The saturation field of the spin-1 XX J₁–J₃ chain with biquadratic exchange

Each site n ∈ ℤ has a spin Sₙ of length 1 (ħ = 1), and

H = H₀ − h Sᶻ_total, with H₀ = Σₙ [SˣₙSˣₙ₊₁ + SʸₙSʸₙ₊₁ + 2 (SˣₙSˣₙ₊₃ + SʸₙSʸₙ₊₃) − (Sₙ·Sₙ₊₁)²].

Bracket h_sat, the least h at which the polarized state is a ground state.

Bounds and percentage ranges are rounded outwards (lower ends down, upper ends up). Excesses come from the printed numbers.

The polarized state has ⟨H₀⟩ = −1 per site. A magnon (one spin lowered by a step) of momentum k costs h + T(k), with T(k) = 2 cos k + 4 cos 3k.

With u = cos k, h + T = h + 16u³ − 10u. This is h + 6 at k = 0 and h − 6 at k = π. Over all k, the largest root in h occurs at k = π. Below it a magnon lowers the energy, so h_sat ≥ h₁ = 6, where h + T = 16(u + 1)(u² − u + 0.375).

N magnons that change H₀ by E prove h_sat ≥ −E/N. A site named twice is lowered twice. Each row below limits the span from the first magnon to the last, in sites, which cramps the larger N.

N | greatest span | states | momentum | mean span | h_sat ≥ | above h₁?
2 | 48 | 49 | 0 | 5.9 | 6.1170 | yes
3 | 24 | 324 | π | 8.8 | 6.1335 | yes
4 | 12 | 430 | 0 | 6.9 | 5.8905 | no
5 | 8 | 378 | π | 5.8 | 5.2314 | no
6 | 6 | 216 | 0 | 5.1 | 4.2065 | no

The three magnons favour S₁S₂S₃ (3.1%), S₁S₂S₆ (1.9%) and S₁S₅S₆ (1.9%), with the rest spread over other configurations. A matrix-product state of bond dimension 16 has ⟨H₀⟩ ≤ −2.31037 and ⟨Sᶻ⟩ ≥ 0.79039 per site, which gives h_sat ≥ (−1 + 2.31037)/(1 − 0.79039) ≥ 6.2514.

From above, H is the sum of the translates of

K = (1/3) (Sˣ₁Sˣ₂ + Sʸ₁Sʸ₂ + Sˣ₂Sˣ₃ + Sʸ₂Sʸ₃ + Sˣ₃Sˣ₄ + Sʸ₃Sʸ₄) + 2 (Sˣ₁Sˣ₄ + Sʸ₁Sʸ₄) − (1/3) [(S₁·S₂)² + (S₂·S₃)² + (S₃·S₄)²] − h[(1/4) (Sᶻ₁ + Sᶻ₂ + Sᶻ₃ + Sᶻ₄)],

whose polarized state lies below all its states with 1, 2, 3 and 4 magnons beyond h ≈ 8.257, 7.049, 6.075 and 5.219 respectively (no larger number needs more than the highest of these), so h_sat ≤ 8.257. Longer runs of sites, and added terms that cancel between translates, give these upper bounds:

cluster | equal shares | best terms added | excess over 6.2514 | time
S₁…S₄ | 8.257 | 6.649 | 6.4% | 0.1 s
S₁…S₅ | 6.886 | 6.572 | 5.1% | 0.3 s

So 6.2514 ≤ h_sat ≤ 6.572, which exceeds h₁ by 4.1 to 9.6%. The lower bound comes from the matrix-product state, and the upper from the row S₁…S₅, by separate certificates that are not printed.

With coupling g on (Sₙ·Sₙ₊₁)², and 2, 3 and 4 magnons kept within spans of only 32, 16 and 10 sites, which can understate or hide their binding:

g | h₁ | reached at | from 2 to 4 magnons | best upper bound on S₁…S₅
−0.25 | 6 | k = π | not needed | 6.0001
−0.5 | 6 | k = π | not needed | 6.0001
−1.5 | 6 | k = π | 6.5647 (N = 2) | 7.3531
−2 | 6 | k = π | 7.2991 (N = 2) | 8.2317
−3 | 6 | k = π | 9.2544 (N = 2) | 10.2092